Enclosing the natural occupation numbers of quartet CrN

CrN has a bond of 1.55 Å, with z pointing from Cr to N. Ĥ is the Coulomb Hamiltonian of 9 electrons (22 more are frozen) in 9 orbitals: 8σ² 3π⁴ 1δ² 9σ¹ of Hartree–Fock (ROHF) in def2-TZVP, and the 3 virtual combinations closest to the MINAO space. Its rounded integrals define a finite-basis problem, not the continuum one. Energies are in mEh, with totals counted from E(ROHF) = −1097.562 Eh. The spin-averaged Fock levels are 8σ −445 (51% on Cr), 3π −403 (73% on N), 1δ −141 (100% on Cr), 9σ −123 (91% on Cr), 4π 202 (73% on Cr) and 10σ 226 (55% on N). Percentages are uncertified weights of orbitals on atoms and, below, of vectors in excitations i → a of the ROHF determinant (only the largest are listed).

ψ is the lowest of 1472 ⁴A₂ states (in C₂v), and n₁ ≥ … ≥ n₉ are the eigenvalues of its spin-summed one-electron density matrix. Given sharp floors L under its energy and β under the next level, bound them from the energies E and occupations of trial states φ: configuration interaction with at most a given number of unpaired electrons, the seniority. Bounds are rounded outwards. Widths are taken from the printed bounds; other table entries, intermediate steps and diagnostics use unrounded values.

As an exception, sums of occupations come from their rounded bounds. The margin (±) from Weyl's inequality is rounded up.

The second ⁴A₂ level (56% 3π → 4π), rounded down, is β = −51. A verified Cholesky factorization of Ĥ − β plus a rank-one term proves that only ψ lies below it (this step needs the whole matrix, and is not timed below). A converged Temple bound gives L ≈ −208.9824. By Eckart, the angle between φ and ψ has sin²θ ≤ (E − L)/(β − L). Half of any orbital's occupation is a probability, sin²α, and no measurement separates two states by more than their angle, so α moves by at most θ. By min–max this holds for each n_k.

Seniority 7 lies 3.1427 above L, so θ ≤ arcsin √(3.1427/157.982) ≈ 0.1416. Its n₇ = 0.1299 has α = 0.2576, so ψ's lies between 2 sin²(0.2576 − θ) and 2 sin²(0.2576 + θ), in [0.026, 0.303]. Its n₃ = 1.8719 has α = 1.3149, so ψ's lies between 2 sin²(1.3149 − θ) and 2 sin²(1.3149 + θ), in [1.700, 1.974]. Weyl's inequality with the trace distance gives only n₇ = 0.1299 ± 0.283, which does not even prove it positive. The last column divides by the uncertified true n₇ = 0.140.
φ | dimension | ms to find φ | E − L | θ ≤ | true θ (uncertified) | n₃ of φ | of ψ | n₇ of φ | of ψ | width/n₇
ROHF | 1 | <0.1 | 209 | no bound | – | – | – | – | – | –
seniority 3 | 480 | 24 | 118 | 1.05 | 0.51 | 1.8826 | [0.155, 2] | 0.1098 | [0, 1.836] | 13
seniority 5 | 1200 | 320 | 85.0 | 0.824 | 0.36 | 1.8623 | [0.429, 2] | 0.1298 | [0, 1.558] | 11
seniority 7 | 1424 | 470 | 3.14 | 0.142 | 0.074 | 1.8719 | [1.700, 1.974] | 0.1299 | [0.026, 0.303] | 2.0

With seniority 7's θ ≤ 0.142:
occupation | φ's natural orbital | in φ | α | in ψ
n₁ | 98% 8σ | 1.8860 | 1.3297 | [1.721, 1.981]
n₂, n₃ | 99% 3π | 1.8719 | 1.3149 | [1.700, 1.974]
n₄ | 99% 9σ | 1.0041 | 0.7874 | [0.724, 1.284]
n₅ | 100% 1δ | 0.9984 | 0.7846 | [0.719, 1.278]
n₆ | 100% 1δ | 0.9983 | 0.7846 | [0.719, 1.278]
n₇, n₈ | 99% 4π | 0.1299 | 0.2576 | [0.026, 0.303]
n₉ | 98% 10σ | 0.1097 | 0.2364 | [0.017, 0.273]

The weak occupations, from n₇ on, add up to [0.06, 0.88], while 9 less the others gives [0.0, 1.8]. Between 0.02 and 1.98, a common rule for choosing active orbitals, lie n₂ to n₈, and n₁ and n₉ remain undecided. Lowering L by 0.1 would widen n₇ to [0.025, 0.306], by 1 to [0.018, 0.333] and by 10 to [0, 0.531].

Varying Cr–N, with new orbitals, seniority 7 gives:
Cr–N | E − L | β − L | θ ≤ | n₃ of φ | of ψ | n₇ of φ | of ψ
1.40 Å | 1.52 | 218 | 0.0838 | 1.9095 (3π) | [1.827, 1.967] | 0.0921 (4π) | [0.034, 0.175]
1.55 Å | 3.14 | 158 | 0.142 | 1.8719 (3π) | [1.700, 1.974] | 0.1299 (4π) | [0.026, 0.303]
1.70 Å | 7.66 | 115 | 0.262 | 1.8177 (8σ) | [1.421, 1.996] | 0.1767 (10σ) | [0.003, 0.570]
1.90 Å | 17.2 | 83 | 0.473 | 1.6712 (8σ) | [0.792, 2] | 0.3246 (10σ) | [0, 1.202]